Bounds on the pair-binding energy of a complete bipartite graph of 2 and 5 sites in the attractive Hubbard model

The seven sites have one orbital each, and the 10 bonds are 2–3, 1–3, 1–4, 1–5, 1–6, 1–7, 2–4, 2–5, 2–6 and 2–7. The Hamiltonian is H = −t Σ hᵢⱼ + U Σ nᵢ↑nᵢ↓, where hᵢⱼ = Σσ (c†ᵢσ cⱼσ + h.c.) hops along a bond. Here t = 1 and U = −2, so energies are in units of t.

E(N) is the lowest energy of this finite lattice model with N electrons and any spin. We bound Δ = E(8) + E(6) − 2E(7).

Bounds are rounded outwards (lower ones down, upper ones up). Differences and percentages come from the printed numbers.

The one-electron levels are ±3.162 and 0 (five times), so seven free electrons leave an open shell, with five in the five orbitals at 0. The graph is bipartite, so particle–hole symmetry gives E(8) = E(6) − 2.

energy | N = 6 | N = 7 | N = 8 | second difference
free electrons | −6.324 | −6.324 | −6.324 | 0.000
least interaction energy | −6 | −6 | −8 | −2
best determinant found (upper bounds) | −10.573 | −11.042 | −12.573 | −1.062
Lanczos vector (upper bounds) | −10.896 | −11.322 | −12.896 | −1.148

The Lanczos vectors have spins 0, 1/2 and 0. To prove Δ < 0, a lower bound on E(7) must exceed the mean of its neighbours' upper bounds, −11.896. For each N we minimize ⟨H⟩ over moments for which ⟨A†B⟩ is a positive semidefinite matrix and ⟨A†(Σnᵢ − N)⟩ = 0, averaging over the 240 permutations of the sites that preserve H, and verify the dual solution in interval arithmetic. For N = 7 every multiplet has a member with total Sᶻ = ½, so that is fixed too. At odd N, operators that lead to an impossible sector are set to annihilate the state. Rung 0 draws A and B from 1, cᵢσ, nᵢ, nᵢ↑nᵢ↓, cᵢ↑cᵢ↓ and the spins Sᵢ, and each later rung adds a family, all together with adjoints, spin-rotated images and i ↔ j.

rung | added | most moments | seconds | E(6) ≥ | E(7) ≥ | E(8) ≥ | Δ ≥ | Δ ≤
0 | – | 26 | 0.1 | −12.325 | −12.325 | −14.325 | −4.006 | 0.858
1 | nᵢ↓cᵢ↑ on the 7 sites | 33 | 0.1 | −11.393 | −11.942 | −13.393 | −2.142 | 0.092
2 | c†ⱼ↓cᵢ↑cᵢ↓ on the 10 bonds | 50 | 0.2 | −11.331 | −11.787 | −13.331 | −2.018 | −0.218
3 | nᵢcⱼ↑ on the 10 bonds | 68 | 0.3 | −10.951 | −11.537 | −12.951 | −1.258 | −0.718
4 | c†ᵢσ cⱼσ′ and cᵢσ cⱼσ′ on the 10 bonds | 81 | 0.4 | −10.942 | −11.492 | −12.942 | −1.240 | −0.808
5 | c†ₖ↓cᵢ↑cᵢ↓ on the 11 pairs i, k two bonds apart | 93 | 0.4 | −10.924 | −11.418 | −12.924 | −1.204 | −0.956
6 | nᵢcₖ↑ on the 11 pairs i, k two bonds apart | 100 | 0.5 | −10.918 | −11.366 | −12.918 | −1.192 | −1.060
7 | Sᶻᵢcⱼ↑ + S⁻ᵢcⱼ↓ on the 10 bonds | 125 | 0.9 | −10.906 | −11.358 | −12.906 | −1.168 | −1.076

Rung 2 is the first to prove Δ < 0, so no chemical potential makes N = 7 the ground state. Moving one electron between two separate copies that hold 7 each lowers their total energy by 1.076 to 1.168. Rung 7 shows that the determinants' −1.062 is too high. The last brackets on the three energies are 0.010, 0.036 and 0.010 wide, which makes that on Δ 0.092 wide, or 8.0% of the trial states' |Δ|.

Rung 7 gives these bounds when it is told less about the sector. With only the mean number fixed, it admits an equal mixture of 6 and 8 electrons, so no list of operators could prove Δ < 0.

rung 7 with | E(6) ≥ | E(7) ≥ | E(8) ≥ | Δ ≥ | Δ ≤
no condition on Sᶻ | −10.906 | −11.907 | −12.906 | −1.168 | 0.022
only ⟨Σnᵢ⟩ = N | −10.907 | −11.908 | −12.907 | −1.170 | 0.024

These are some of the last rung's uncertified moments, with the symmetry-averaged trial states' in brackets.

moment | N = 6 | N = 7 | N = 8
⟨n₁⟩ | 1.098 (1.126) | 1.000 (1.000) | 0.902 (0.874)
⟨n₃⟩ | 0.761 (0.750) | 1.000 (1.000) | 1.239 (1.250)
Σ⟨nᵢ↑nᵢ↓⟩ | 2.396 (2.388) | 2.611 (2.573) | 3.396 (3.388)

Around other electron numbers, rung 7 gives:

N | E(N) ≥ | E(N) ≤ | Δ ≥ | trial Δ | Δ ≤
3 | −7.323 | −7.322 | – | – | –
4 | −8.899 | −8.896 | 1.121 | 1.148 | 1.154
5 | −9.348 | −9.322 | −1.161 | −1.148 | −1.096
6 | −10.906 | −10.896 | 1.086 | 1.148 | 1.168
7 | −11.358 | −11.322 | −1.168 | −1.148 | −1.076
8 | −12.906 | −12.896 | 1.086 | 1.148 | 1.168
9 | −13.348 | −13.322 | −1.161 | −1.148 | −1.096
10 | −14.899 | −14.896 | 1.121 | 1.148 | 1.154
11 | −15.323 | −15.322 | – | – | –